14 + 10 unequal charges on the sphere S² with the Coulomb repulsion 1/r

24 classical particles lie on the unit sphere in ℝ³: 14 of kind A with charge q = 1 and 10 of kind B with charge q = 6. A pair at chord distance r has the energy qq′ times 1/r. Enclose the lowest total energy E₀.

Bounds are rounded outwards (lower ones down, upper ones up). Unless stated otherwise, gaps come from the printed bounds.

With t = x·y = 1 − r²/2, two unit charges have f(t) = 1/(2 − 2t)^(1/2). The zonal polynomials of S² are P₁ = t, P₂ = (3t² − 1)/2, P₃ = (5t³ − 3t)/2, P₄ = (35t⁴ − 30t² + 3)/8, … By the addition theorem, Σ_ij z_i z_j P_k(t_ij) ≥ 0 for any weights z.

First take z = q. Then any h = Σ c_k P_k ≤ f with c₁, c₂, … ≥ 0 gives E₀ ≥ [5476c₀ − 374h(1)]/2, as Σq = 74 and Σq² = 374. That is the Delsarte–Yudin problem for M = 2738/187 ≈ 14.642 equal particles. If their low multipoles vanished, a particle's partners would have Σ t^j = M⟨t^j⟩ − 1, with the uniform average ⟨t^j⟩, that is −1, 3.8806, −1, 1.9283, −1, 1.0917, … The best h of degree m touches f at the nodes t of their Gauss or Radau rule, with weights w, and proves 187 Σ w f. The table uses the unrounded t and w.
m | t (w) | f(t) | lower bound
1 | −0.073 (13.64) | 0.6825 | 1741
2 | −1 (3.35), 0.228 (10.3) | 0.5000, 0.8047 | 1862
3 | −0.623 (6.55), 0.435 (7.09) | 0.5551, 0.9405 | 1926.8
4 | −1 (1.38), −0.390 (6.54), 0.513 (5.72) | 0.5000, 0.5997, 1.013 | 1946.1
5 | −0.842 (2.93), −0.233 (5.61), 0.543 (5.1) | 0.5210, 0.6369, 1.046 | 1951.3

A single h touches f at the same t for all pairs, whatever their charges. Instead give pairs of the kinds a and b their own h_ab = c_ab + Σ G_k[a, b] P_k ≤ f. If the matrices G_k are positive semidefinite, each multipole term T_k = ½ Σ_ij q_i q_j G_k[a_i, a_j] P_k(t_ij) is nonnegative, and E is a constant plus Σ_pairs qq′(f − h_ab) + Σ T_k. A certificate of degree 4, checked in interval arithmetic, is
h_AA = 0.84902 + 0.6527 P₁ + 0.4467 P₂ + 0.3049 P₃ + 0.1618 P₄
h_AB = 0.84855 + 0.5858 P₁ + 0.3556 P₂ + 0.1882 P₃ + 0.0698 P₄
h_BB = 0.83199 + 0.5258 P₁ + 0.2831 P₂ + 0.1197 P₃ + 0.0304 P₄
The G_k pass an exact positivity test, with determinants 2.8×10⁻⁵, 9.4×10⁻⁶, 0.0011, 4.7×10⁻⁵. The constant is qq′c_ab for each pair, less ½q² Σ_k G_k[a, a] for each particle:
E₀ ≥ 91 × 0.84902 + 840 × 0.84855 + 1620 × 0.83199 − 7 × 1.5661 − 180 × 0.959 = 1954.28392.

Semidefinite programs give the best certificates. The middle columns are the dual optimum's nearest shell with at least 0.05 partners, as t (partners), and are uncertified.
degree | A around A | A around B | B around B | lower bound | seconds
1 | 0.041 (13) | −0.028 (14) | −0.103 (9) | 1742 | 0.07
2 | 0.387 (10.98) | 0.291 (10.2) | 0.182 (6.9) | 1864 | 0.1
4 | 0.743 (8.21) | 0.602 (4.55) | 0.43 (4.36) | 1954.4 | 0.2
6 | 0.853 (3.98) | 0.667 (4.14) | 0.437 (4.07) | 1967.17 | 0.3
8 | 0.877 (1.7) | 0.698 (4.56) | 0.431 (3.71) | 1969.78 | 0.3
13 | 0.877 (0.72) | 0.716 (4.66) | 0.451 (2.84) | 1971.426 | 0.6
22 | 0.877 (0.72) | 0.717 (4.65) | 0.45 (2.86) | 1971.437 | 1.3

The best of 800 numerical descents (point group Cs) has its nearest pairs in these ranges (up to four in a row).
pairs | t (partners) | energy of all such pairs
A around A | 0.89 to 0.83 (1), 0.64 (0.29), 0.57 to 0.45 (1.43), 0.32 to 0.16 (3.43) | 73.8021
A around B | 0.75 to 0.69 (4.2), 0.36 to 0.31 (1), 0.25 to 0.24 (0.4), 0.03 to −0.35 (4.9) | 717.6054
B around B | 0.47 to 0.32 (3.4), 0.18 (0.4), 0.12 to 0.09 (1), −0.38 to −0.47 (1.6) | 1180.7746
So 1971.437 ≤ E₀ ≤ 1972.183. Relative to the correlation energy (the 578.8 saved over random positions), the gap is 3.6% with a single h of degree 5, and with matrices 40% at degree 1, 19% at 2, 3.1% at 4, 0.87% at 6, 0.42% at 8, 0.13% at 13 and 0.13% at 22.

From unrounded values, the last gap comes from f − h on BB pairs (18%), f − h on AB pairs (15%), T₁₀ (12%), T₉ (8%) and other terms, each no larger (47% in all). In the degree-22 certificate, the top eigenvectors of G₁, G₂, …, times the charges, weight a B 5.05, 4.21, 3.25, 2.23, 1.22, 0.27, −0.56, −1.2 times as much as an A, against the charge ratio 6.